Temple's inequality for a linear rotor in an axial field

(a) A linear rotor has H = L² + V with V = cos²θ + cos⁴θ, in units of its rotational constant. E₀ is its lowest energy. Enclose E₀ from the mean and variance of H in simple states, with a proved bound on the next level.
(b) As in (a), with V = cos²θ + 2 cos⁴θ.
(c) As in (a), with V = cos²θ + 6 cos⁴θ.

Bounds are rounded outwards (lower ones down, upper ones up), and energy variances are rounded up. Gaps and percentages come from the rounded numbers as printed.

(a) The ground state has no node, so work among functions of θ alone. Here ∇²ψ = ψ″ + ψ′ cot θ, with weight sin θ. With c = cos θ ∈ [−1, 1], V = c⁴ + c².

Let E₁ be the next level in this sector. Without V, level n is n(n + 1). Since
  V = c⁴ + c² ≥ 0
min–max gives E₁ ≥ 2.

If E₁ ≥ ρ, then (H − E₀)(H − ρ) ≥ 0, so a state of mean energy η < ρ and variance σ² gives Temple's bounds η − σ²/(ρ − η) ≤ E₀ ≤ η. Take ρ = 2.

For ψ = 1 − c²/4, Hψ = −c⁶/4 + 3c⁴/4 − c²/2 + 1/2. Averaging over the normalized measure, ⟨cⁿ⁺²⟩/⟨cⁿ⟩ = (n + 1)/(n + 3) and odd moments vanish, so ⟨c²⟩ = 1/3, ⟨c⁴⟩ = 1/5, ⟨c⁶⟩ = 1/7, ⟨c⁸⟩ = 1/9, ⟨c¹⁰⟩ = 1/11 and ⟨c¹²⟩ = 1/13. Then
  ‖ψ‖² = ⟨c⁴/16 − c²/2 + 1⟩ = 1/80 − 1/6 + 1 = 203/240
  (ψ, Hψ) = ⟨c⁸/16 − 7c⁶/16 + 7c⁴/8 − 5c²/8 + 1/2⟩ = 1/144 − 1/16 + 7/40 − 5/24 + 1/2 = 37/90
  ‖Hψ‖² = ⟨c¹²/16 − 3c¹⁰/8 + 13c⁸/16 − c⁶ + c⁴ − c²/2 + 1/4⟩ = 1/208 − 3/88 + 13/144 − 1/7 + 1/5 − 1/6 + 1/4 = 36301/180180
so η = (37/90)/(203/240) = 296/609 and σ² = (36301/180180)/(203/240) − (296/609)² < 0.00196. Thus E₀ ≥ 296/609 − 0.00196/(2 − 296/609) > 0.48474.

So 0.48474 ≤ E₀ ≤ 0.48605, a gap of 0.27% of the zero-point energy. Numerically (uncertified) E₀ ≈ 0.485873. On the same scale the lower bound misses it by 0.23%, and the upper by 0.036%. Weinstein's η − σ, which is first order in σ, gives only E₀ ≥ 0.44177 for this state.

(b) With c = cos θ ∈ [−1, 1], V = 2c⁴ + c².

Without V, level n is n(n + 1). Since
  V = 2c⁴ + c² ≥ 0
min–max gives E₁ ≥ 2.

Take ρ = 2.

For ψ = 1 − 3c²/8, (H − 1)ψ = −3c⁶/4 + 13c⁴/8 − 7c²/8 − 1/4. Averaging over the normalized measure, ⟨cⁿ⁺²⟩/⟨cⁿ⟩ = (n + 1)/(n + 3) and odd moments vanish, so ⟨c²⟩ = 1/3, ⟨c⁴⟩ = 1/5, ⟨c⁶⟩ = 1/7, ⟨c⁸⟩ = 1/9, ⟨c¹⁰⟩ = 1/11 and ⟨c¹²⟩ = 1/13. Then
  ‖ψ‖² = ⟨9c⁴/64 − 3c²/4 + 1⟩ = 9/320 − 1/4 + 1 = 249/320
  (ψ, (H − 1)ψ) = ⟨9c⁸/32 − 87c⁶/64 + 125c⁴/64 − 25c²/32 − 1/4⟩ = 1/32 − 87/448 + 25/64 − 25/96 − 1/4 = −95/336
  ‖(H − 1)ψ‖² = ⟨9c¹²/16 − 39c¹⁰/16 + 253c⁸/64 − 79c⁶/32 − 3c⁴/64 + 7c²/16 + 1/16⟩ = 9/208 − 39/176 + 253/576 − 79/224 − 3/320 + 7/48 + 1/16 = 77257/720720
so η = 1 + (−95/336)/(249/320) = 3329/5229 and σ² = (77257/720720)/(249/320) − (1900/5229)² < 0.00574. Thus E₀ ≥ 3329/5229 − 0.00574/(2 − 3329/5229) > 0.6324.

So 0.6324 ≤ E₀ ≤ 0.6367, a gap of 0.68% of the zero-point energy. Numerically (uncertified) E₀ ≈ 0.63607. On the same scale the lower bound misses it by 0.58%, and the upper by 0.099%. Weinstein's η − σ, which is first order in σ, gives only E₀ ≥ 0.5608 for this state.

(c) With c = cos θ ∈ [−1, 1], V = 6c⁴ + c².

Without V, level n is n(n + 1). Since
  V = 6c⁴ + c² ≥ 0
min–max gives E₁ ≥ 2.

Take ρ = 2.

For ψ = 1 − 3c²/5, (H − 1)ψ = −18c⁶/5 + 27c⁴/5 − 2c² + 1/5. Averaging over the normalized measure, ⟨cⁿ⁺²⟩/⟨cⁿ⟩ = (n + 1)/(n + 3) and odd moments vanish, so ⟨c²⟩ = 1/3, ⟨c⁴⟩ = 1/5, ⟨c⁶⟩ = 1/7, ⟨c⁸⟩ = 1/9, ⟨c¹⁰⟩ = 1/11 and ⟨c¹²⟩ = 1/13. Then
  ‖ψ‖² = ⟨9c⁴/25 − 6c²/5 + 1⟩ = 9/125 − 2/5 + 1 = 84/125
  (ψ, (H − 1)ψ) = ⟨54c⁸/25 − 171c⁶/25 + 33c⁴/5 − 53c²/25 + 1/5⟩ = 6/25 − 171/175 + 33/25 − 53/75 + 1/5 = 8/105
  ‖(H − 1)ψ‖² = ⟨324c¹²/25 − 972c¹⁰/25 + 1089c⁸/25 − 576c⁶/25 + 154c⁴/25 − 4c²/5 + 1/25⟩ = 324/325 − 972/275 + 121/25 − 576/175 + 154/125 − 4/15 + 1/25 = 6112/375375
so η = 1 + (8/105)/(84/125) = 491/441 and σ² = (6112/375375)/(84/125) − (50/441)² < 0.0114. Thus E₀ ≥ 491/441 − 0.0114/(2 − 491/441) > 1.1005.

So 1.1005 ≤ E₀ ≤ 1.1134, a gap of 1.2% of the zero-point energy. Numerically (uncertified) E₀ ≈ 1.11288. On the same scale the lower bound misses it by 1.1%, and the upper by 0.047%. Weinstein's η − σ, which is first order in σ, gives only E₀ ≥ 1.0066 for this state.